Slowest relaxation of a stirred mixture of 3 species

N particles react by
2A ⇌ A + B, k = 4 forward, 2 back
A + C ⇌ B + C, k = 2 forward, 1 back
at rates k·nn′/N, or k·n(n − 1)/N for like reactants. Bound the master equation's least nonzero decay rate Δ, over all compositions, as N → ∞.

All bounds are rounded outwards (lower ones down, upper ones up). The percentage width comes from the printed bounds.

Write dp/dt = −Hp/N. Detailed balance holds at A:B:C = 1:2:1, so H is similar to a sum of positive terms hᵢⱼ, one for each pair of particles. It conserves n(C). Two particles: H = [[8,−2], [−8,2]] on AA,AB; H = [[2,−1], [−2,1]] on AC,BC; and H = 0 on any other pair. So a pair term has norm 10.

Upper bounds. The fractions obey a′ = −4a² + 2ab − 2ac + bc, b′ = 4a² − 2ab + 2ac − bc, c′ = 0. Near an equilibrium, linear observables are eigenfunctions up to an error of order 1/√N, so each nonzero eigenvalue x of the linearized dynamics is at least Δ. Among the species present, its matrix is minus the Jacobian. For absent species it is instead minus the rate matrix of one such particle in that background, which counts as lost when a reaction leaves two of them. A search for equilibria with low x gave these examples. By composition A:B:C,
0:1:0 has [[2,0,0], [0,0,0], [0,0,1]], x(x − 1)(x − 2) = 0, so Δ ≤ 1.
0:0:1 has [[2,−1,0], [−2,1,0], [0,0,0]], x²(x − 3) = 0, so Δ ≤ 3.
1:2:0 has [[4,−2,0], [−4,2,0], [0,0,0]]/3, x²(x − 2) = 0, so Δ ≤ 2.
6:12:1 has [[26,−13,0], [−26,13,0], [0,0,0]]/19, x²(19x − 39) = 0, so Δ ≤ 39/19.
1:2:1 has [[6,−3,0], [−6,3,0], [0,0,0]]/4, x²(4x − 9) = 0, so Δ ≤ 9/4.
1:2:2 has [[8,−4,0], [−8,4,0], [0,0,0]]/5, x²(5x − 12) = 0, so Δ ≤ 12/5.

Lower bounds. H² sums products of pair terms that coincide (≥ 0), share one particle (T) or are disjoint (R ≥ 0). If T + tR ≥ κH for n particles and some fixed t, averaging over the n-subsets of N particles gives T + tR(n − 3)/(N − 3) ≥ κH(N − 2)/(n − 2). For large N the left side is at most H², so Δ ≥ κ/(n − 2). For n = 3, κ is the least generalized eigenvalue away from the zero mode. On the classes of connected states on which H acts:
AAA,AAB,ABB: H = [[24,−4,0], [−24,12,−4], [0,−8,4]], T = [[432,−104,16], [−624,152,−24], [192,−48,8]], κ² − 20κ + 4 = 0, κ = 10 − 4√6
AAC,ABC,BBC: H = [[12,−3,0], [−12,5,−2], [0,−2,2]], T = [[88,−28,6], [−112,36,−8], [24,−8,2]], 3κ² − 25κ + 4 = 0, κ = (25 − √577)/6
ACC,BCC: H = [[4,−2], [−4,2]], T = [[12,−6], [−12,6]], κ = 3
So Δ ≥ 0.163.
For n = 4, t = 1, κ is the least generalized eigenvalue away from the zero mode. On the classes of connected states on which H acts:
AAAA,AAAB,AABB,ABBB: H = [[48,−6,0,0], [−48,30,−8,0], [0,−24,16,−6], [0,0,−8,6]], T + R = [[2112,−408,48,0], [−3264,1080,−288,48], [1152,−864,336,−72], [0,192,−96,24]], (κ − 20)(κ² − 50κ + 24) = 0, κ = 25 − √601
AAAC,AABC,ABBC,BBBC: H = [[30,−5,0,0], [−30,17,−6,0], [0,−12,8,−3], [0,0,−2,3]], T + R = [[792,−192,30,0], [−1152,376,−104,18], [360,−208,90,−24], [0,24,−16,6]], 15κ³ − 581κ² + 4114κ − 1632 = 0, κ = 0.4215
AACC,ABCC,BBCC: H = [[16,−4,0], [−16,8,−4], [0,−4,4]], T + R = [[216,−70,16], [−280,106,−36], [64,−36,20]], 2κ² − 37κ + 103 = 0, κ = (37 − √545)/4
ACCC,BCCC: H = [[6,−3], [−6,3]], T + R = [[36,−18], [−36,18]], κ = 6
So Δ ≥ 0.210.

Lower bounds on Δ as n grows. Knabe's version uses only the n-particle gap ε and the pair term's norm, and the other columns are κ/(n − 2):
n | largest matrix | gap ε of H ≥ | Knabe (ε − 10)/(n − 2) | t = 0 | t = 1 | t = 100 | seconds
3 | 3 | 3.479 | none | 0.163 | 0.163 | 0.163 | 0.02
4 | 4 | 4.004 | none | 0.171 | 0.210 | 0.392 | 0.03
5 | 5 | 4.577 | none | 0.179 | 0.256 | 0.576 | 0.04
7 | 7 | 5.86 | none | 0.191 | 0.342 | 0.802 | 0.06
10 | 10 | 8.113 | none | 0.202 | 0.460 | 0.943 | 0.08
15 | 15 | 12.57 | 0.197 | 0.202 | 0.628 | 0.9910 | 0.1
25 | 25 | 22.66 | 0.550 | 0.202 | 0.827 | 0.9977 | 0.2

So 0.9977 ≤ Δ ≤ 1, a width of 0.23% of the upper bound. A worst state (uncertified) at n = 25, t = 100 has mean composition ≈0:96:4%, against 0:100:0% for the best equilibrium above.